Lowest level of an octomino with attractive walls

· A · ·
B C D ·
E F G H

In the union of these 8 unit squares, a particle has the energy ∫|∇ψ|² + ∮αψ², so that ∂ψ/∂n + αψ = 0 on the boundary. Here α = −1 on every wall. Bound the lowest eigenvalue λ, in the continuum. Then bound the probabilities of some well-occupied squares.

Bounds, including those on probabilities, are rounded outwards (lower ones down, upper ones up). Gaps and the probabilities' ranges come from the printed bounds.

A constant ψ gives λ ≤ (−1×14)/8 = −7/4. Along a straight run of squares, the energy per unit probability is at least the lowest level of an interval with the same length and end coefficients.

direction | runs | length | α at the ends | level ≥
along x | A | 1 | −1, −1 | −2.383
along x | BCD | 3 | −1, −1 | −1.170
along x | EFGH | 4 | −1, −1 | −1.067
along y | ACF | 3 | −1, −1 | −1.170
along y | BE, DG | 2 | −1, −1 | −1.440
along y | H | 1 | −1, −1 | −2.383

No square's two runs are cheaper than A's, so slicing gives λ ≥ −3.553.

From above, try a piecewise bilinear ψ with these corner values:

 ·  6  6  ·  ·
 2  2  2  5  ·
 1  1  1  5 20
 2  1  2  7 20

Summed over A to H, ∫|∇ψ|² = (96 + 6 + 6 + 76 + 4 + 4 + 136 + 1186)/6 = 757/3 and ∫ψ² = (624 + 84 + 84 + 418 + 58 + 58 + 574 + 6676)/36 = 2144/9. The integral of ψ² is 2747/3 where α = −1. So λ ≤ −2985/1072 ≤ −2.784.

Hersch's method gives each shared edge its own number p, and adds p∫ψ² over that edge to the energy on one side and −p∫ψ² on the other, which changes nothing in total. Each square then separates into intervals with these Robin coefficients at their ends (α at walls), and λ is at least the lowest square's level. The table gives each interval's two coefficients and its ground state, with rounded constants and coordinates measured within the square, and adds up the exact levels, each rounded down.

square | x ends: ground state | y ends: ground state | level ≥
A | (−1, −1): cosh(1.54x − 0.77) | (1.47, −1): sinh(0.933y + 0.75) | −2.383 − 0.871 = −3.254
B | (−1, −0.56): cosh(1.37(1−x) − 0.44) | (0.1, −1): cosh(1.17y + 0.085) | −1.869 − 1.381 = −3.250
C | (0.56, −0.7): cosh(0.746x + 0.97) | (−0.31, −1.47): cosh(1.64y − 0.19) | −0.558 − 2.694 = −3.252
D | (0.7, −1): cosh(1.05x + 0.80) | (−0.82, −1): cosh(1.47y − 0.63) | −1.103 − 2.148 = −3.251
E | (−1, −0.42): cosh(1.32(1−x) − 0.33) | (−1, −0.1): cosh(1.23(1−y) − 0.082) | −1.743 − 1.503 = −3.246
F | (0.42, −1.32): cosh(1.41x + 0.31) | (−1, 0.31): cosh(1.13(1−y) + 0.28) | −1.984 − 1.271 = −3.255
G | (1.32, −1.47): cosh(1.48x + 1.4) | (−1, 0.82): cosh(1.03(1−y) + 1.1) | −2.187 − 1.060 = −3.247
H | (1.47, −1): sinh(0.933x + 0.75) | (−1, −1): cosh(1.54y − 0.77) | −0.871 − 2.383 = −3.254

Hence λ ≥ −3.255, set by F. Subdividing tightens this. Each row below uses the optimal p on its grid for the lower bound, and Rayleigh–Ritz with piecewise biquadratic functions for the upper one. Graded parts grow as 1:3:5:… from both ends.

parts per side | numbers p | functions | lower | upper | gap/(−upper) | time
1 | 9 | 47 | −3.253 | −3.213 | 1.2% | 6 ms
2 equal | 50 | 157 | −3.235 | −3.220 | 0.47% | 10 ms
4 graded | 228 | 569 | −3.2267 | −3.2226 | 0.13% | 20 ms
8 graded | 968 | 2161 | −3.2242 | −3.2231 | 0.034% | 70 ms
16 graded | 3984 | 8417 | −3.22349 | −3.22321 | 0.0087% | 0.5 s

Add a potential ±v where the ground state has probability P. As a trial state it gives λ(±v) ≤ λ ± vP, so with λ ≤ −3.22321, Hersch's lower bounds on λ(+v) and λ(−v) confine P.

place | v | λ(+v) ≥ | λ(−v) ≥ | proved range of P | best trial state
H | 0.05 | −3.18416 | −3.26594 | 78.1% to 85.5% | 82.4%
A | 0.05 | −3.22123 | −3.22819 | 3.9% to 10.0% | 6.4%
G | 0.2 | −3.21156 | −3.23657 | 5.8% to 6.7% | 6.2%
D | 0.2 | −3.21790 | −3.23065 | 2.6% to 3.8% | 3.2%